Sturmian bounds for H₈⁷⁺ as a piece of the honeycomb lattice

Nuclei 1–8, each of charge 1, are fixed in the xy plane at (0,0), (1,1), (3,1), (4,0), (6,0), (7,1), (9,1) and (10,2), with x in units of 0.25 and y in units of 0.25√3. An electron in ℝ³, at distances r₁, …, r₈ from them, has H = −½Δ − 1/r₁ − … − 1/r₈ in atomic units. We enclose its ground energy E.

Bounds are rounded outwards (lower ones down, upper ones up), and the ratios Mv/v up for E's lower bound and down for its upper one. Gaps and percentages of −E come from the printed bounds.

The point group is Cs, and no two sites are equivalent. The table gives the distances Rᵢⱼ, the potential of the other charges Zⱼ, and ⟨H⟩ (rounded up) in each nucleus's own 1s orbital. Distances, overlaps and matrices are shown rounded, but used unrounded.
site | to 1 | to 2 | to 3 | to 4 | to 5 | to 6 | to 7 | to 8 | Σ Zⱼ/Rᵢⱼ | 1s energy
1 | 0 | 0.5 | 0.866 | 1 | 1.5 | 1.80 | 2.29 | 2.65 | 6.19 | −4.78
2 | 0.5 | 0 | 0.5 | 0.866 | 1.32 | 1.5 | 2 | 2.29 | 7.51 | −5.17
3 | 0.866 | 0.5 | 0 | 0.5 | 0.866 | 1 | 1.5 | 1.80 | 8.53 | −5.66
4 | 1 | 0.866 | 0.5 | 0 | 0.5 | 0.866 | 1.32 | 1.73 | 8.64 | −5.72
5 | 1.5 | 1.32 | 0.866 | 0.5 | 0 | 0.5 | 0.866 | 1.32 | 8.49 | −5.68
6 | 1.80 | 1.5 | 1 | 0.866 | 0.5 | 0 | 0.5 | 0.866 | 8.53 | −5.66
7 | 2.29 | 2 | 1.5 | 1.32 | 0.866 | 0.5 | 0 | 0.5 | 7.51 | −5.17
8 | 2.65 | 2.29 | 1.80 | 1.73 | 1.32 | 0.866 | 0.5 | 0 | 5.86 | −4.63
Site 4 gives E ≤ −5.72, and merging all 8 units of charge gives E ≥ −32.

In the inner product of −½Δ + k²/2, k/rᵢ = Σₙ Pᵢₙ/n, where Pᵢₙ projects on the n² Sturmians of shell n about site i (hydrogen orbitals, all with exponent k). So H ≥ −k²/2 exactly when K = Σ ZᵢPᵢₙ/n is at most k (Birman–Schwinger). Past shell N, replacing 1/n by 1/(N+1) raises K and gives a lower bound on E, while replacing it by 0 gives an upper bound. As Σₙ Pᵢₙ = 1, either leaves a finite matrix.

For N = 1, K ≤ 4 + ½Σ ZᵢPᵢ₁, and that sum's nonzero eigenvalues are those of Mᵢⱼ = S(Rᵢⱼ)Zⱼ, with the overlap S(R) = (1+kR)e^(−kR). For a positive v, the top one lies between the least and greatest (Mv)ᵢ/vᵢ (Collatz–Wielandt). At k = 4.9, S(0.5) = 0.298, S(0.866) = 0.075, S(1) = 0.044, S(1.32) = 0.011, S(1.5) = 0.0054, S(1.73) = 0.0020, S(1.80) = 0.0014, S(2) = 0.00060 and the rest are under 0.0005. Here are M and a v:
M | 1 | 2 | 3 | 4 | 5 | 6 | 7 | 8 | v | Mv/v
1 | 1 | 0.298 | 0.075 | 0.044 | 0.005 | 0.001 | <0.001 | <0.001 | 2 | 1.699
2 | 0.298 | 1 | 0.298 | 0.075 | 0.011 | 0.005 | 0.001 | <0.001 | 3 | 1.719
3 | 0.075 | 0.298 | 1 | 0.298 | 0.075 | 0.044 | 0.005 | 0.001 | 4 | 1.683
4 | 0.044 | 0.075 | 0.298 | 1 | 0.298 | 0.075 | 0.011 | 0.002 | 4 | 1.759
5 | 0.005 | 0.011 | 0.075 | 0.298 | 1 | 0.298 | 0.075 | 0.011 | 4 | 1.745
6 | 0.001 | 0.005 | 0.044 | 0.075 | 0.298 | 1 | 0.298 | 0.075 | 4 | 1.683
7 | <0.001 | 0.001 | 0.005 | 0.011 | 0.075 | 0.298 | 1 | 0.298 | 3 | 1.719
8 | <0.001 | <0.001 | 0.001 | 0.002 | 0.011 | 0.075 | 0.298 | 1 | 2 | 1.628
So K ≤ 4 + 1.759/2 ≤ 4.9, and E ≥ −12.005.
For the upper bound, K ≥ Σ ZᵢPᵢ₁. At k = 2.8, S(0.5) = 0.592, S(0.866) = 0.303, S(1) = 0.231, S(1.32) = 0.116, S(1.5) = 0.078, S(1.73) = 0.046, S(1.80) = 0.039, S(2) = 0.024, S(2.29) = 0.012 and S(2.65) = 0.0051. Here are M and a v:
M | 1 | 2 | 3 | 4 | 5 | 6 | 7 | 8 | v | Mv/v
1 | 1 | 0.592 | 0.303 | 0.231 | 0.078 | 0.039 | 0.012 | 0.005 | 6 | 2.885
2 | 0.592 | 1 | 0.592 | 0.303 | 0.116 | 0.078 | 0.024 | 0.012 | 8 | 2.823
3 | 0.303 | 0.592 | 1 | 0.592 | 0.303 | 0.231 | 0.078 | 0.039 | 10 | 2.832
4 | 0.231 | 0.303 | 0.592 | 1 | 0.592 | 0.303 | 0.116 | 0.046 | 10 | 2.941
5 | 0.078 | 0.116 | 0.303 | 0.592 | 1 | 0.592 | 0.303 | 0.116 | 10 | 2.837
6 | 0.039 | 0.078 | 0.231 | 0.303 | 0.592 | 1 | 0.592 | 0.303 | 9 | 2.974
7 | 0.012 | 0.024 | 0.078 | 0.116 | 0.303 | 0.592 | 1 | 0.592 | 7 | 2.931
8 | 0.005 | 0.012 | 0.039 | 0.046 | 0.116 | 0.303 | 0.592 | 1 | 5 | 2.800
So K reaches 2.800 ≥ 2.8, and E ≤ −3.92.

More shells, with k tuned, give these bounds in interval arithmetic. Only functions invariant under Cs are needed, as the ground state is positive.
N | functions | tail 8/(N+1) | lower | upper | gap/(−E) | time
1 | 8 | 4 | −11.9 | −4.0 | 98% | 90 ms
2 | 32 | 8/3 | −8.96 | −5.97 | 37% | 70 ms
3 | 80 | 2 | −8.35 | −7.15 | 15% | 70 ms
4 | 160 | 8/5 | −8.19 | −7.74 | 5.6% | 0.1 s
6 | 448 | 8/7 | −8.127 | −8.047 | 0.99% | 0.4 s
8 | 960 | 8/9 | −8.116 | −8.090 | 0.32% | 1.8 s
10 | 1760 | 8/11 | −8.113 | −8.101 | 0.15% | 5.6 s
From N = 6 to 10 the gap falls like N^−3.7. The upper bound passes site 4's −5.72 by N = 2. An uncertified Ritz calculation in 380 Gaussians gives −8.109.

A cut only misprices the weight beyond it. Here, uncertified, are the N = 10 trial state's weights ⟨Pᵢₙ⟩ in percent, the Gaussians' ⟨1/rᵢ⟩ = −∂E/∂Zᵢ, and the same derivative of the N = 2 lower bound.
site | n=1 | 2 | 3 | 4 | 5 | 6 | n>6 | ⟨1/rᵢ⟩ | at N=2
1 | 5.0 | 18.0 | 29.5 | 24.9 | 12.6 | 5.0 | 5.0 | 0.892 | 1.28
2 | 12.8 | 27.4 | 29.4 | 18.2 | 6.9 | 2.5 | 2.8 | 1.13 | 1.52
3 | 35.4 | 37.6 | 19.0 | 5.1 | 1.6 | 0.6 | 0.7 | 1.64 | 1.94
4 | 43.7 | 39.7 | 12.0 | 3.0 | 0.8 | 0.3 | 0.5 | 1.80 | 2.06
5 | 40.0 | 40.6 | 14.0 | 3.8 | 0.7 | 0.4 | 0.5 | 1.74 | 1.96
6 | 32.1 | 35.3 | 22.3 | 6.6 | 2.2 | 0.7 | 0.8 | 1.56 | 1.81
7 | 10.7 | 23.8 | 29.4 | 20.6 | 8.9 | 3.2 | 3.4 | 1.06 | 1.40
8 | 2.6 | 11.0 | 23.4 | 27.6 | 19.2 | 8.3 | 7.9 | 0.759 | 1.16
So ⟨−½Δ⟩ ≈ −8.109 + 0.892 + 1.13 + 1.64 + 1.80 + 1.74 + 1.56 + 1.06 + 0.759 ≈ 2.5. Cutting only some sites from 6 shells to 2 drops the lower bound from −8.127 to −8.358 for {8} (2.9% of −E), −8.296 for {1} (2.1%), −8.254 for {7} (1.6%), −8.232 for {2} (1.3%), −8.163 for {6} (0.44%), −8.155 for {3} (0.35%), −8.147 for {5} (0.25%) and −8.144 for {4} (0.21%).

Changing the charge of {7}, at N = 6:
charge | E
0.25 | [−7.420, −7.351]
0.5 | [−7.639, −7.568]
0.75 | [−7.874, −7.799]
1 | [−8.127, −8.047]
1.25 | [−8.408, −8.319]
1.5 | [−8.73, −8.62]
E is concave in it, with slope −⟨1/r₇⟩. So the chords from 1 to 0.25 and 1.5 prove 0.83 ≤ ⟨1/r₇⟩ ≤ 1.37.